Which operators carry a lower bound: the π electrons of vinyl acetate with its C2–O3 bond stretched to 1.65 Å

Vinyl acetate (C₄H₆O₂, SMILES C=COC(C)=O, with its heavy atoms numbered from the left), with its C2–O3 bond stretched from 1.38 to 1.65 Å. Bond lengths in Å: C1–C2 1.32; C4–O6 1.20. We keep 6 electrons in 5 localized RHF/6-31G orbitals, and freeze the other 40. Filled in the mean field: 1 = p(O3), 2 = π(C4–O6), 3 = π(C1–C2). Empty: 4 = π*(C1–C2), 5 = π*(C4–O6).

Let a_p and b_p remove an up and a down electron from orbital p, and E_pq = a_p†a_q + b_p†b_q. Then H = Σ h_pq E_pq + ½ Σ (pq|rs) (E_pq E_rs − δ_qr E_ps) is defined by these rounded integrals, with h_pq = h_qp and (pq|rs) = (qp|rs) = (rs|pq). Any others are set to zero. That can drop small repulsion integrals, apart from their mean field, which we add to h. With that and the rounding, this H is only a model of the active space. Energies are in millihartree.
h11 = −2252, h22 = −1960, h33 = −1656, h44 = −1380, h55 = −1615, h12 = −55, h13 = −49, h14 = −49, h15 = 72, h23 = 8, h24 = 4, h25 = −11, h34 = 158, h35 = 13, h45 = 12
(11|11) = 710, (11|22) = 265, (11|33) = 237, (11|44) = 250, (11|55) = 362, (22|22) = 600, (22|33) = 155, (22|44) = 159, (22|55) = 503, (33|33) = 457, (33|44) = 467, (33|55) = 167, (44|44) = 499, (44|55) = 172, (55|55) = 546
(12|12) = 8, (13|13) = 2, (14|14) = 10, (15|15) = 53, (25|25) = 144, (34|34) = 142
(11|12) = −3, (11|13) = 2, (11|14) = 58, (11|15) = −114, (11|23) = −3, (11|24) = −2, (11|25) = 55, (11|34) = −47, (11|35) = −3, (11|45) = −19, (22|12) = −13, (22|14) = 10, (22|15) = 57, (22|23) = −4, (22|24) = −3, (22|25) = −106, (22|34) = −29, (22|35) = −9, (33|14) = −21, (33|15) = −21, (33|23) = 4, (33|24) = 3, (33|25) = 7, (33|34) = −6, (33|35) = 9, (44|12) = −2, (44|14) = −22, (44|15) = −23, (44|23) = 4, (44|24) = 3, (44|25) = 7, (44|34) = −2, (44|35) = 10, (44|45) = 2, (55|12) = 12, (55|14) = 21, (55|15) = 46, (55|23) = −6, (55|25) = 22, (55|34) = −30, (55|35) = −12
(12|15) = 8, (12|25) = 30, (13|34) = −14, (14|15) = −13, (14|25) = 6, (14|34) = −4, (14|45) = −3, (15|25) = −2, (15|34) = 5, (15|35) = −3, (15|45) = 6, (23|25) = −3, (23|34) = 2, (24|25) = 2, (24|34) = 2, (25|35) = −3, (34|35) = 3, (34|45) = 6

E₀ is the lowest energy of this finite-basis H for 6 electrons with total spin 0. ⟨H⟩ is linear in the moments γ_pq = ⟨E_pq⟩ and Γ(pq|rs) = ⟨E_pq E_rs⟩ − δ_qr γ_ps, the spin-free one- and two-electron reduced density matrices (RDMs). As H is real, we can take the state to be real, with γ_pq = γ_qp and Γ(pq|rs) = Γ(rs|pq) = Γ(qp|sr). Minimizing ⟨H⟩ over all values of the moments that meet a chosen set of necessary conditions is a semidefinite program, and gives a lower bound (the variational 2-RDM method, or bootstrap).

Our operators are the excitations E_pq, the triplet excitations M_pq = √6 b_p†a_q, the singlet pairs S_pq = b_q a_p + b_p a_q, the triplet pairs T_pq = √6 a_q a_p, the hole pairs S† and T†, and c_p = √2 a_p and c†. The square roots only clear fractions. Averaging a state over all directions of its spin leaves γ and Γ unchanged, so we always do so, for trial states too. Then γ and Γ determine the averages of our operators' products. Normal ordering gives
⟨E_pq†E_rs⟩ = δ_pr γ_qs + Γ(qp|rs)
⟨M_pq†M_rs⟩ = 3δ_pr γ_qs − Γ(qp|rs) − 2Γ(qs|rp)
⟨S_pq†S_rs⟩ = Γ(pr|qs) + Γ(ps|qr)

The N-representability conditions that we impose are:
- Sum rules, two for the number of electrons and one for the total spin: R = Σ γ_pp − 6, R_pq = Σ_r Γ(pq|rr) − 5γ_pq and V_pq = Σ_r Γ(pr|rq) + γ_pq are zero.
- Box bounds: 0 ≤ γ_pp ≤ 2, 0 ≤ Γ(pp|qq) ≤ 4, and any other γ is within ±1 and Γ within ±2.
- ⟨A†A⟩ ≥ 0 for each single operator A above.
- The square O†O has ⟨O†O⟩ ≥ 0 for every real combination O of the operators in a chosen basis, so that their moment matrix ⟨A†B⟩ is positive semidefinite. It has a block for each type of operator, and the constant 1 counts as type E. Complete blocks give the P (S, T), Q (S†, T†) and G (E, M) conditions.

This H is small enough to diagonalize, so we do that first. To make a trial state, we take the main kets of the exact lowest state, and optimize and round their amplitudes. This trial state, which we don't normalize, gives an upper bound. In its kets, pq creates the singlet pair a_p†b_q† + a_q†b_p†, and pp creates a_p†b_p†.
ψ = 200|11 22 33⟩ − 42|11 22 44⟩ − 30|11 33 55⟩ + 7|11 25 33⟩ − 7|22 33 55⟩ + 6|11 44 55⟩ − 3|13 22 44⟩ − 2|12 33 55⟩ + 2|22 33 45⟩ − |11 25 44⟩ − |14 25 33⟩ − |22 33 44⟩ + |22 44 55⟩
Its energy is U ≈ −7415.387, and its correlation energy, counted from its first ket, is 54. The orbitals hold 2.00, 1.95, 1.92, 0.09 and 0.05 electrons, each rounded separately. By the gap we mean U minus the lower bound, and by a gain or loss a rise or fall of the lower bound. We also use E₀ to judge our progress and decide when to stop.

We start with all 111 operators in the basis. The bound is then −7416.108, and the gap is 0.721. Adding the T1 and T2 conditions as well, ⟨O†O + OO†⟩ ≥ 0 for every cubic O, would leave 0.364. The question is which of our operators the bound needs, if we let the gap grow to a limit of about 24. Choices are made before rounding, and ties or very near ties are broken arbitrarily. Gains, losses and computed bounds follow from the rounded gaps, so a very small gain or loss shows as zero. Moments, matrix entries, weights and other diagnostics are each rounded from unrounded values, so they can disagree in the last digits, or show as zero when small. Numbers are computed in floating point unless they are called proved. Proved bounds are rounded outwards, and the windows between them come from the printed numbers, as do percentages. By the minimizer we mean the optimal moments, taken near their analytic centre if they aren't unique.

Leaving aside the smallest blocks:
block | operators | gap without it | gap with no other block
E | 26 | 3.35 | 45.8
M | 25 | 0.961 | 572
S | 15 | 0.957 | 1149
S† | 15 | 5.48 | 862
T | 10 | 0.721 | 4615
T† | 10 | 0.863 | 4468

The dual solution is a certificate: it writes ⟨H⟩ as the bound plus nonnegative terms, such as weighted squares. A term's slack is its value in ψ, so the slacks add up to the gap and show where the bound, or ψ, falls short. In a tight certificate, an operator's square can therefore have a large weight only if the operator nearly annihilates ψ. A certificate's split into squares isn't unique, so squares that we quote in different places can come from different splits.

These are some of the certificate's main squares:
weight | operator | slack
181 | E34 + 0.21 E43 + 0.14 E33 − 0.44 + … | 0.10
162 | S25† − 0.41 S22† + 0.18 S15† + 0.07 S12† + … | 0.02
128 | E15 − 0.32 E33 − 0.32 E44 + 0.39 + … | 0.07
120 | E25 − 0.17 E12 + 0.15 E52 + 0.19 + … | 0.04
79 | S22† + 0.4 S15† + 0.24 S12† + 0.15 S55† + … | 0.03
74 | S55 + 0.15 S22 − 0.04 S35 + 0.04 S11 + … | 0.07
68 | E44 + 0.98 E33 − 0.45 E14 − 1.38 + … | 0.09
43 | S33† − 0.29 S14† + 0.21 S44† + 0.16 S13† + … | 0.03
29 | S44 + 0.21 S33 + 0.17 S34 − 0.03 S13 + … | 0.02
To see why E34 and E43 go together, note that E34|11 22 44⟩ = E43|11 22 33⟩. These kets have amplitudes −42 and 200 in ψ, so they cancel in E34 + 0.21 E43. Its square averages to 0.00048 in ψ, against 0.084 for E34 alone.
Since S25† puts an electron into the nearly full π(C4–O6), it nearly annihilates ψ, and its square averages to only 0.0048 there.
The sum E33 + E44 counts the electrons in π(C1–C2) and π*(C1–C2) together, and that number fluctuates much less than its parts: its variance is 0.0008 in ψ, against 0.16 for E33 alone.

Losses from leaving out sum rules instead: the R_pp → 0.000; the other R_pq → 0.000; the spin rules → 0.069; all but R → 0.113.

We first remove the whole of blocks T, T†, c and c†, which leaves a gap of 0.863. We then try removing each operator in turn, and drop E11, E13, M24, M42, M44, M52, M53, S14, S15, S23, S24, S25, S33, S34, S35, S44 and S45, which add little. That leaves a gap of 0.982. From here we remove one operator at a time. Removing an operator is like adding an infinite ε to its diagonal entry in the moment matrix. As ε grows, the bound falls at the rate Z, the operator's diagonal entry in the certificate's Gram matrix. But Z shrinks as other operators take over, at first over the range r = −Z/(dZ/dε). So Zr is a rough guide to the loss. It is usually too low, and far too low if the others can't take over fully. One extra solve gives Z and r for every operator, from the interior-point solver's Hessian on the central path at a barrier weight of gap/200. The first time, we try every removal by solving again. After that we try the four with the least Zr, five at random, and those that lost least when last tried. We take the one that loses least, and the tables show it with a random sample of the others that we tried.

Next we remove these, with the gap after each: M43 → 0.994; M34 → 1.003; M35 → 1.013; M41 → 1.028; M54 → 1.046; S13 → 1.069; E32 → 1.094; M25 → 1.127; M51 → 1.169; M32 → 1.211; M21 → 1.248; M45 → 1.283; M15 → 1.308; M23 → 1.339; S12 → 1.407; M14 → 1.492.

With 48 operators left, the gap is 1.492. We try 13 removals, and show 8.
operator | Z | r | Zr | loss
E15 | 77 | 0.0093 | 0.72 | 8.00
E24 | 4.1 | 0.021 | 0.086 | 0.184
E31 | 2.3 | 0.082 | 0.19 | 0.346
M22 | 10 | 0.0051 | 0.051 | 0.099
M55 | 6.0 | 0.0072 | 0.043 | 0.077
S13† | 15 | 0.0025 | 0.038 | 0.333
S24† | 2.0 | 0.039 | 0.078 | 0.289
S25† | 94 | 0.0038 | 0.36 | 3.84
We remove M55, which flips the spin in π*(C4–O6).
The new minimizer has Γ(33|55) = 0.072 (0.094 in ψ). For A = M22, B = M33, C = M55 and D = M12,
⟨A†A⟩ = 3γ22 − 3Γ(22|22) = 0.0082
⟨A†B⟩ = −Γ(22|33) − 2Γ(23|32) = −0.0008, ⟨B†B⟩ = 3γ33 − 3Γ(33|33) = 0.0024
⟨A†C⟩ = −Γ(22|55) − 2Γ(25|52) = −0.0091, ⟨B†C⟩ = −Γ(33|55) − 2Γ(35|53) = 0.0040, ⟨C†C⟩ = 3γ55 − 3Γ(55|55) = 0.0140
⟨A†D⟩ = −3Γ(12|22) = −0.0051, ⟨B†D⟩ = −Γ(12|33) − 2Γ(13|32) = 0.0016, ⟨C†D⟩ = −Γ(12|55) − 2Γ(15|52) = −0.0009, ⟨D†D⟩ = 3γ22 − 2Γ(11|22) − Γ(12|21) = 0.009
So O = A − 0.8B + 0.8C + 0.6D has ⟨O†O⟩ = −0.0050, against 0.0031 in ψ.

Next we remove M22, which leaves a gap of 1.606.

With 46 operators left, the gap is 1.606. We try 10 removals, and show 6.
operator | Z | r | Zr | loss
E23 | 1.8 | 0.037 | 0.067 | 0.116
E44 | 137 | 0.026 | 3.6 | 21.77
M11 | 13 | 0.0046 | 0.060 | 0.191
M12 | 2.4 | 0.012 | 0.029 | 0.088
S13† | 18 | 0.0028 | 0.050 | 0.475
S34† | 19 | 0.0094 | 0.18 | 0.438
We remove M12, which moves an electron from π(C4–O6) to p(O3) and flips its spin.
The new minimizer has Γ(13|32) = −0.010 (−0.004 in ψ; coefficient 0 in ⟨H⟩). For A = M33 and B = M12,
⟨A†A⟩ = 3γ33 − 3Γ(33|33) = 0.002
⟨A†B⟩ = −Γ(12|33) − 2Γ(13|32) = 0.0110, ⟨B†B⟩ = 3γ22 − 2Γ(11|22) − Γ(12|21) = 0.012
So O = A − 0.7B has ⟨O†O⟩ = −0.0075, against 0.0060 in ψ.

With 45 operators left, the gap is 1.694. We try 9 removals, and show 7.
operator | Z | r | Zr | loss
E51 | 0.21 | 1.1 | 0.23 | 0.489
E53 | 0.037 | 2.5 | 0.093 | 0.370
M11 | 6.4 | 0.0035 | 0.022 | 0.114
M13 | 3.5 | 0.0086 | 0.030 | 0.147
S12† | 25 | 0.0029 | 0.073 | 0.381
S24† | 3.8 | 0.081 | 0.31 | 0.725
S34† | 17 | 0.010 | 0.17 | 0.452
We remove M11, which flips the spin in p(O3).
The new minimizer has this moment matrix. For A = M11, B = M33 and C = M31,
⟨A†A⟩ = 3γ11 − 3Γ(11|11) = 0.002
⟨A†B⟩ = −Γ(11|33) − 2Γ(13|31) = 0.0030, ⟨B†B⟩ = 3γ33 − 3Γ(33|33) = 0.002
⟨A†C⟩ = −3Γ(11|13) = −0.021, ⟨B†C⟩ = 3γ13 − 3Γ(13|33) = 0.023, ⟨C†C⟩ = 3γ11 − 2Γ(11|33) − Γ(13|31) = 0.26
So O = A − B + 0.2C has ⟨O†O⟩ = −0.0092, against 0.0019 in ψ.

With 44 operators left, the gap is 1.808. We try 10 removals, and show 7.
operator | Z | r | Zr | loss
E12 | 83 | 0.011 | 0.91 | 0.458
E23 | 1.4 | 0.036 | 0.050 | 0.140
E41 | 0.17 | 1.6 | 0.27 | 0.561
E45 | 1.3 | 0.062 | 0.081 | 1.070
M13 | 2.3 | 0.013 | 0.030 | 0.113
M31 | 0.60 | 0.20 | 0.12 | 0.167
S23† | 5.8 | 0.047 | 0.27 | 1.24
We remove M13, which moves an electron from π(C1–C2) to p(O3) and flips its spin.
The new minimizer has Γ(13|33) = 0.004 (0.000 in ψ; coefficient 0 in ⟨H⟩). For A = M33 and B = M13,
⟨A†A⟩ = 3γ33 − 3Γ(33|33) = 0.001
⟨A†B⟩ = −3Γ(13|33) = −0.013, ⟨B†B⟩ = 3γ33 − 2Γ(11|33) − Γ(13|31) = 0.007
So O = A + 0.8B has ⟨O†O⟩ = −0.015, against 0.0063 in ψ.

With 43 operators left, the gap is 1.921. We try 10 removals, and show 5.
operator | Z | r | Zr | loss
E14 | 23 | 0.014 | 0.32 | 4.09
E23 | 1.2 | 0.028 | 0.034 | 0.088
E24 | 3.6 | 0.032 | 0.12 | 0.315
E55 | 17 | 0.015 | 0.26 | 1.92
M31 | 0.41 | 0.22 | 0.090 | 0.117
We remove E23, which moves an electron from π(C1–C2) to π(C4–O6). That makes the constant matter more: its loss rises from 2.03 to 3.03.
The new minimizer has Γ(45|54) = −0.036 (−0.002 in ψ; coefficient 0 in ⟨H⟩), Γ(23|54) = 0.018 (0.000 in ψ; coefficient 0 in ⟨H⟩), Γ(45|45) = 0.022 (0.000 in ψ; coefficient 0 in ⟨H⟩), γ33 = 1.912, γ44 = 0.090, γ55 = 0.054, Γ(23|32) = −1.894 and Γ(23|45) = −0.019. For O = E23 − E45 + 0.6 E54,
⟨O†O⟩ = [γ33 + Γ(23|32)] + [γ55 + Γ(45|54)] + 0.36[γ44 + Γ(45|54)] − 2Γ(23|54) + 1.2Γ(23|45) − 1.2Γ(45|45) = 0.018 + 0.018 + 0.019 − 0.036 − 0.023 − 0.026 = −0.030, against 0.12 in ψ.

With 42 operators left, the gap is 2.009. We try 11 removals, and show 7.
operator | Z | r | Zr | loss
E12 | 72 | 0.0089 | 0.64 | 0.429
E24 | 3.2 | 0.052 | 0.17 | 0.590
E31 | 3.6 | 0.081 | 0.29 | 0.518
M31 | 0.45 | 0.22 | 0.10 | 0.133
S11 | 0.10 | 2.3 | 0.23 | 0.377
S22† | 93 | 0.052 | 4.8 | 18.77
S55† | 2.3 | 1.2 | 2.8 | 7.90
We remove M31, which moves an electron from p(O3) to π(C1–C2) and flips its spin.
The new minimizer has this moment matrix. For A = M33 and B = M31,
⟨A†A⟩ = 3γ33 − 3Γ(33|33) = 0
⟨A†B⟩ = 3γ13 − 3Γ(13|33) = 0.028, ⟨B†B⟩ = 3γ11 − 2Γ(11|33) − Γ(13|31) = 0.25
So O = A − 0.1B has ⟨O†O⟩ = −0.0031, against 0.00025 in ψ.

Next we remove these, with the gap after each: M33 → 2.142; E53 → 2.444; S11 → 2.760.

With 38 operators left, the gap is 2.760. We try 12 removals, and show 6.
operator | Z | r | Zr | loss
E21 | 9.0 | 0.034 | 0.31 | 0.53
E43 | 5.3 | 0.40 | 2.1 | 5.53
E45 | 1.4 | 0.073 | 0.10 | 2.24
E51 | 0.30 | 1.1 | 0.33 | 0.70
S11† | 179 | 0.092 | 16 | 13.83
S24† | 5.2 | 0.10 | 0.52 | 9.58
We remove E21, which moves an electron from p(O3) to π(C4–O6). That makes E34 matter more: its loss rises from 11.55 to 23.14.
The new minimizer has Γ(12|34) = −0.027 (0.000 in ψ; coefficient 0 in ⟨H⟩), γ11 = 1.992, γ33 = 1.91, γ44 = 0.093, Γ(12|21) = −1.949, Γ(12|43) = 0.005, Γ(34|34) = −0.411 and Γ(34|43) = −0.001. For O = E34 + 0.5 E21 + 0.2 E43,
⟨O†O⟩ = [γ44 + Γ(34|43)] + 0.25[γ11 + Γ(12|21)] + 0.04[γ33 + Γ(34|43)] + Γ(12|34) + 0.4Γ(34|34) + 0.2Γ(12|43) = 0.0920 + 0.0108 + 0.0764 − 0.0270 − 0.1644 + 0.0010 = −0.0112, against 0.012 in ψ.

Next we remove E12, which leaves a gap of 3.65.

With 36 operators left, the gap is 3.65. We try 9 removals, and show 7.
operator | Z | r | Zr | loss
E24 | 3.2 | 0.039 | 0.12 | 16.70
E31 | 2.9 | 0.082 | 0.24 | 0.38
E35 | 6.4 | 0.040 | 0.26 | 11.82
E41 | 0.24 | 1.8 | 0.43 | 0.81
E45 | 1.7 | 0.071 | 0.12 | 2.07
S15† | 117 | 0.014 | 1.6 | 220.6
S23† | 14 | 0.077 | 1.1 | 115.4
We remove E31, which moves an electron from p(O3) to π(C1–C2).

With 35 operators left, the gap is 4.03. We try 13 removals, and show 6.
operator | Z | r | Zr | loss
1 | 320 | 0.0029 | 0.93 | 4.14
E24 | 3.1 | 0.030 | 0.093 | 16.47
E42 | 0.087 | 2.8 | 0.24 | 0.55
E51 | 0.35 | 1.2 | 0.42 | 1.01
S34† | 13 | 0.017 | 0.22 | 65.6
S45† | 0.22 | 5.3 | 1.2 | 2.79
We remove E42, which moves an electron from π(C4–O6) to π*(C1–C2).
The new minimizer has Γ(24|34) = −0.16 (0.00 in ψ; coefficient 4 in ⟨H⟩, counting every term with this moment). For A = E34, B = E43 and C = E42,
⟨A†A⟩ = γ44 + Γ(34|43) = 0.094
⟨A†B⟩ = Γ(34|34) = −0.415, ⟨B†B⟩ = γ33 + Γ(34|43) = 1.91
⟨A†C⟩ = Γ(24|34) = −0.164, ⟨B†C⟩ = γ23 + Γ(24|43) = 0.02, ⟨C†C⟩ = γ22 + Γ(24|42) = 1.87
So O = A + 0.2B + 0.1C has ⟨O†O⟩ = −0.0089, against 0.019 in ψ.

With 34 operators left, the gap is 4.58. We try 10 removals, and show 7.
operator | Z | r | Zr | loss
E34 | 145 | 0.028 | 4.1 | 45.5
E35 | 6.5 | 0.040 | 0.26 | 32.8
E41 | 0.34 | 1.7 | 0.58 | 1.15
E51 | 0.35 | 1.2 | 0.42 | 1.01
S55 | 41 | 0.049 | 2.0 | 0.82
S23† | 24 | 0.13 | 3.1 | 174.3
S34† | 12 | 0.014 | 0.17 | 65.2
We remove S55, which takes a singlet pair from π*(C4–O6).
The new minimizer has Γ(55|55) = 0.035 (0.046 in ψ), Γ(25|25) = −0.318 (−0.292 in ψ; coefficient 144 in ⟨H⟩) and Γ(22|22) = 1.95. For O = S55 + 0.2 S22,
⟨O†O⟩ = 2Γ(55|55) + 0.08Γ(22|22) + 0.8Γ(25|25) = 0.070 + 0.156 − 0.254 = −0.028, against 0.016 in ψ.

Next we remove S22, which leaves a gap of 5.40.

With 32 operators left, the gap is 5.40. We try 11 removals, and show 8.
operator | Z | r | Zr | loss
E24 | 10 | 0.029 | 0.29 | 39.7
E41 | 0.30 | 1.8 | 0.54 | 0.93
E45 | 2.3 | 0.10 | 0.23 | 2.54
E55 | 74 | 0.042 | 3.1 | 9.74
S12† | 121 | 0.027 | 3.3 | 181.8
S33† | 85 | 0.050 | 4.3 | 163.9
S34† | 14 | 0.011 | 0.15 | 65.0
S45† | 0.23 | 5.1 | 1.2 | 3.07
We remove E41, which moves an electron from p(O3) to π*(C1–C2).
The new minimizer has Γ(14|25) = −0.11 (−0.02 in ψ; coefficient 12 in ⟨H⟩) and Γ(25|25) = −0.316 (−0.292 in ψ; coefficient 144 in ⟨H⟩). For A = E25, B = E52, C = E41 and D = E22,
⟨A†A⟩ = γ55 + Γ(25|52) = 0.0621
⟨A†B⟩ = Γ(25|25) = −0.316, ⟨B†B⟩ = γ22 + Γ(25|52) = 1.95
⟨A†C⟩ = Γ(14|25) = −0.108, ⟨B†C⟩ = Γ(14|52) = 0.02, ⟨C†C⟩ = γ11 + Γ(14|41) = 1.90
⟨A†D⟩ = γ25 + Γ(22|25) = 0.174, ⟨B†D⟩ = Γ(22|25) = 0.10, ⟨C†D⟩ = Γ(14|22) = 0.00, ⟨D†D⟩ = γ22 + Γ(22|22) = 3.89
So O = A + 0.16B + 0.06C − 0.05D has ⟨O†O⟩ = −0.0041, against 0.0064 in ψ.

Next we remove these, with the gap after each: E51 → 7.46; E54 → 9.10; E45 → 12.81; the constant → 18.85.

Every removal that we try now would take the gap past our limit, so we stop. A check of all the removals shows that the cheapest, of E52, would raise it to 52.5. We end with these 27 operators, for which the bound is −7434.24 and the gap is 18.85:
Complete blocks: S†
Block E: E14, E15, E22, E24, E25, E33, E34, E35, E43, E44, E52, E55

Losses don't add. Two operators that can stand in for each other lose more together than the sum, and two that need each other lose less. We try a random 40 of the 263 pairs that share an orbital or a block. These are the three that lose most relative to the sum, the two that lose least, and two more at random:
A | B | without A | without B | without both
E25 | E52 | 161.9 | 33.6 | 302
E25 | S55† | 161.9 | 186.3 | 578
E44 | S14† | 327 | 293 | 919
S11† | S23† | 690 | 180.7 | 747
S14† | S22† | 293 | 435 | 731
S23† | S24† | 180.7 | 114.0 | 244.1
S24† | S55† | 114.0 | 186.3 | 300

For comparison, a greedy search upwards from an empty basis picks these, with the gap after each: S22† and S25† → 4347; S12† → 4049; S55† → 3756; S15† → 3344; S11† → 2697; S14† → 2351; S33† and S44† → 1923; S35† → 1779; S13† → 1622; S34† → 1394; S23† → 1196; S45† → 1031; S24† → 862; T12† and T25† → 670; T15† → 436; T45† → 396; T24† → 315; T13†, T14†, T23† and T35† → 99.9; T34† → 68.0; S22 and S55 → 53.4.

The sum-of-squares certificate for the conditions that we chose, rounded to rational numbers and verified in exact arithmetic, proves E₀ ≥ −7434.24. These are some of its main squares:
weight | operator | slack
217 | S11† − 0.26 S15† + 0.12 S14† + 0.09 S12† + … | 0.6
167 | E34 + 0.25 E43 + 0.15 E44 + 0.08 E22 + … | 2.4
159 | S22† − 0.57 S25† + 0.15 S55† + 0.1 S15† + … | 0.5
123 | S15† + 0.31 S25† + 0.13 S35† − 0.05 S14† + … | 0.1
112 | E25 − 0.3 E33 − 0.3 E44 + 0.24 E22 + … | 1.8
97 | E55 − 0.81 E44 − 0.62 E33 + 0.6 E22 + … | 2.7
Since S11† puts an electron into the nearly full p(O3), it nearly annihilates ψ, and its square averages to only 0.0055 there.

With the trial state, we have proved −7434.24 ≤ E₀ ≤ −7415.38, a window of 18.86, or 35% of ψ's correlation energy. Our earlier diagonalization gave E₀ ≈ −7415.75, so the lower bound is off by 18.49 and the upper by 0.37.